O(3) quantum rotors on the triangular lattice

Each site of the infinite triangular lattice has a unit vector n with 3 components, whose squared angular momentum L² has levels l(l + 1). A site has 6 neighbours.
H = ½ Σ L_i² − 0.2 Σ_⟨ij⟩ n_i·n_j.
Bound the ground-state energy per site, e.

Bounds are rounded outwards (lower ones down, upper ones up). Gaps come from the printed bounds.

Write the coupling as −0.6n·γn, where the matrix γ has 1/6 on bonds. Then −1 ≤ γ ≤ 1, and dropping L² gives e ≥ −0.6. Next give each bond the share |γ_ij| of its ends' kinetic energy. Its ground state is rotation invariant, and there it is |γ_ij| times the pendulum L² − 1.2 cos θ, with cos θ = n_i·n_j, which is tridiagonal on the zonal harmonics C_l, since cos θ C_l = ((l + 1)C_(l+1) + l C_(l−1))/(2l + 1). Its off-diagonal entries are negative, so putting any positive numbers in place of the C_l bounds it by the least ratio of a row's value to its C_l. Successive ratios C_l/C_(l−1) = 0.186, 0.0873, 1, 1, … give at least −0.2235. The shares add up to ½ per site, so e ≥ −0.112.

Completing a square gives L_i² ≥ div F_i − F_i² for any tangent field F_i. For a matrix B = b(γ), let F_i be the part of (Bn)_i tangent to the sphere, and s = n_i·(Bn)_i. Then L_i² ≥ 2(B_ii − s) + s² − (Bn)_i², and s² − 2s ≥ −1. What is left of H is a quadratic form in unit vectors, which its extreme eigenvalue bounds, so
e ≥ tr b − 1/2 − ½ max(b² + 1.2γ),
with the trace taken per site and the maximum over −1 ≤ γ ≤ 1. Closed walks give tr γ² = 6/6² = 1/6, tr γ³ = 12/6³ = 1/18, tr γ⁴ = 90/6⁴, tr γ⁵ = 360/6⁵ and tr γ⁶ = 2040/6⁶, while tr γ = 0.
b = 1.205 − 0.498γ has tr b = 1.205 and b² + 1.2γ = 1.452025 − 0.00018γ + 0.248004γ² ≤ 1.7003, so e ≥ −0.146.
b = 1.178 − 0.541γ − 0.196γ² has tr b ≈ 1.14533 and b² + 1.2γ = 1.387684 − 0.074596γ − 0.169095γ² + 0.212072γ³ + 0.038416γ⁴ ≤ 1.3945, so e ≥ −0.052.
b = 1.169 − 0.519γ − 0.164γ² − 0.078γ³ has tr b ≈ 1.13733 and b² + 1.2γ = 1.366561 − 0.013422γ − 0.114071γ² − 0.012132γ³ + 0.10786γ⁴ + 0.025584γ⁵ + 0.006084γ⁶ ≤ 1.367, so e ≥ −0.047.
The spherical model's b = √(1.2752 − 1.2γ) has tr b ≥ 1.0993 by Gauss quadrature, so e ≥ −0.039.

From above, independent rotors with |ψ|² = exp(κ cos θ) have ⟨cos θ⟩ = m(κ) = coth κ − 1/κ and energy ¼κm − 0.6m². No κ that was tried goes below 0. Let h = 1.2γn. The Jastrow state |ψ|² = exp(½β Σ n·h) has, by parts, the energy (¼β − ½)⟨n·h⟩. Take β = 0.92. Given the neighbours, n·h has the mean |h|m(β|h|). As m(x)/x falls, |h| ≤ 1.2, and ⟨h²⟩ ≥ 0.24 by Griffiths' inequality, ⟨n·h⟩ ≥ 0.2m(1.104) ≥ 0.06823, and e ≤ −0.018. If |ψ|² is the distribution of the directions of correlated Gaussian vectors, the bound is only −0.016.

The table collects the lower bounds, by the degree of b. Gaps to −0.018 are relative to the best trial state's |e|, 0.018.
method | e ≥ | gap | seconds
single bonds | −0.112 | 522% | –
degree 1 | −0.146 | 711% | 0.004
degree 2 | −0.052 | 189% | 0.003
degree 3 | −0.047 | 161% | 0.008
degree 5 | −0.040 | 122% | 0.009
degree 8 | −0.039 | 117% | 0.03
square root | −0.039 | 117% | 0.08
So −0.039 ≤ e ≤ −0.018. Second-order perturbation theory gives −(3 × 0.04)/6 ≈ −0.020, which isn't excluded. Spin waves give −0.6 + 1.060 ≈ 0.46, above a trial state.

With N components, the coupling scaled as N(N − 1), and the better lower bound's gap relative to the size of the upper bound:
N | factor | e ≥ (bonds) | e ≥ (square root) | e ≤ | state | gap
2 | 1/3 | −0.0377 | −0.0190 | −0.0062 | Jastrow | 206%
5 | 10/3 | −0.366 | −0.102 | −0.062 | Gaussian | 65%
9 | 12 | −1.306 | −0.321 | −0.247 | Gaussian | 30%
16 | 40 | −4.326 | −1.004 | −0.869 | Gaussian | 16%
32 | 496/3 | −17.778 | −3.990 | −3.716 | Gaussian | 7.4%